Casimir bounds for Cr₄Cu as a centred tetrahedron

Sites 1, 2, 3, 4 are Cr³⁺ (s = 3/2); site 5 is Cu²⁺ (s = 1/2). H = Σ J Sᵢ·Sⱼ over 10 bonds (model values, cm⁻¹):
J = 20 on 1–2, 1–3, 1–4, 1–5, 2–3, 2–4, 2–5, 3–4, 3–5, 4–5
Bound E₀, the lowest of its 512 energies, by splitting H into solvable pieces.

Bounds are rounded outwards (lower ones down, upper ones up). Gaps come from the printed bounds.

If H is a sum of pieces, E₀ is at least the sum of their lowest eigenvalues. S(A) sums the spins on the sites A, so S(A)² = Σ s(s+1) + 2Σ Sᵢ·Sⱼ. Two such spins of sizes a and b, coupled to c (written a ⊗ b → c), have S(A)·S(B) = [c(c+1) − a(a+1) − b(b+1)]/2. Images are under the 24 symmetries generated by (3 4), (1 2) and (2 3).

Minimizing each bond, E₀ ≥ −6×20×(3/2)×(3/2 + 1) − 4×20×(1/2)×(3/2 + 1) = −550. That would need S₁·S(2,3,4,5) = −3×3.75 − 1.25 = −12.5, below its minimum −9.

A star is a site with some of its neighbours. A linear program shares the couplings among stars:
  10 S₁·S(2,3,4,5) ≥ −10×(3/2)×(5 + 1) = −90; likewise S₂·S(1,3,4,5), S₃·S(1,2,4,5) and S₄·S(1,2,3,5)
  10 S₅·S(1,2,3,4) ≥ −10×(1/2)×(6 + 1) = −35
Pairs in several pieces get their full J: 2×10 = 20 on 1–2, 1–5 (and pairs equivalent by symmetry). So E₀ ≥ −4×90 − 35 = −395. No weights do better: ⟨Sᵢ·Sⱼ⟩ = −65/24 on 1–2, 1–3, 1–4, 2–3, 2–4, 3–4; −0.875 on 1–5, 2–5, 3–5, 4–5 obeys all such inequalities at this energy. But it makes S(1…5)² = 15.75 + 2×(−6×65/24 − 4×0.875) = −23.75, below its minimum 0.75.

Adding cliques:
  10 S(1…5)² ≥ 10×(1/2)×(3/2) = 7.5
Subtract the squares' s(s+1) terms, 40×3.75 + 10×0.75 = 157.5. So E₀ ≥ 7.5 − 157.5 = −150.

Any state's mean energy bounds E₀ from above. A collinear state with 2, 3 down frustrates 1–4, 1–5, 2–3, 4–5 and gives −4×45 − 2×15 + 2×15 + 2×45 = −90. In a coupled state Sᵢ acts as gᵢS(A) (projection theorem), with g = 1 at first. Joining A to B adds the energy K times the product S(A)·S(B), where K = Σ J gᵢgⱼ over the bonds between them:
  Align S(1,4,5) to 7/2: g = 1/7 for s = 1/2 and 3/7 for s = 3/2, inner bonds 20×2.25 + 2×20×0.75 = 75.
  Align S(2,3) to 3: g = 1/2, inner bonds 20×2.25 = 45.
  S(1,4,5) with S(2,3), 7/2 ⊗ 3 → 1/2: product (0.75 − 15.75 − 12)/2 = −13.5, K = 4×20×(3/7)×(1/2) + 2×20×(1/7)×(1/2) = 20, energy −270.
So E₀ ≤ 75 + 45 − 270 = −150, with S = 1/2.

method | certified E₀ | relative gap to −150.00
10 bonds | ≥ −550.00 | 267%
+ 55 stars | ≥ −395.00 | 163%
+ 16 cliques | ≥ −150.00 | 0
SDP, ⟨O†O⟩ ≥ 0 for O linear in the spins (2 moments, <0.1 s) | ≥ −157.51 | 5.0%
SDP, O quadratic (7 moments, <0.1 s) | ≥ −157.51 | 5.0%
collinear | ≤ −90.00 | 40%
coupled | ≤ −150.00 | 0

The bounds meet: E₀ = −150 cm⁻¹ exactly, and the coupled state minimizes every piece of the last split at once.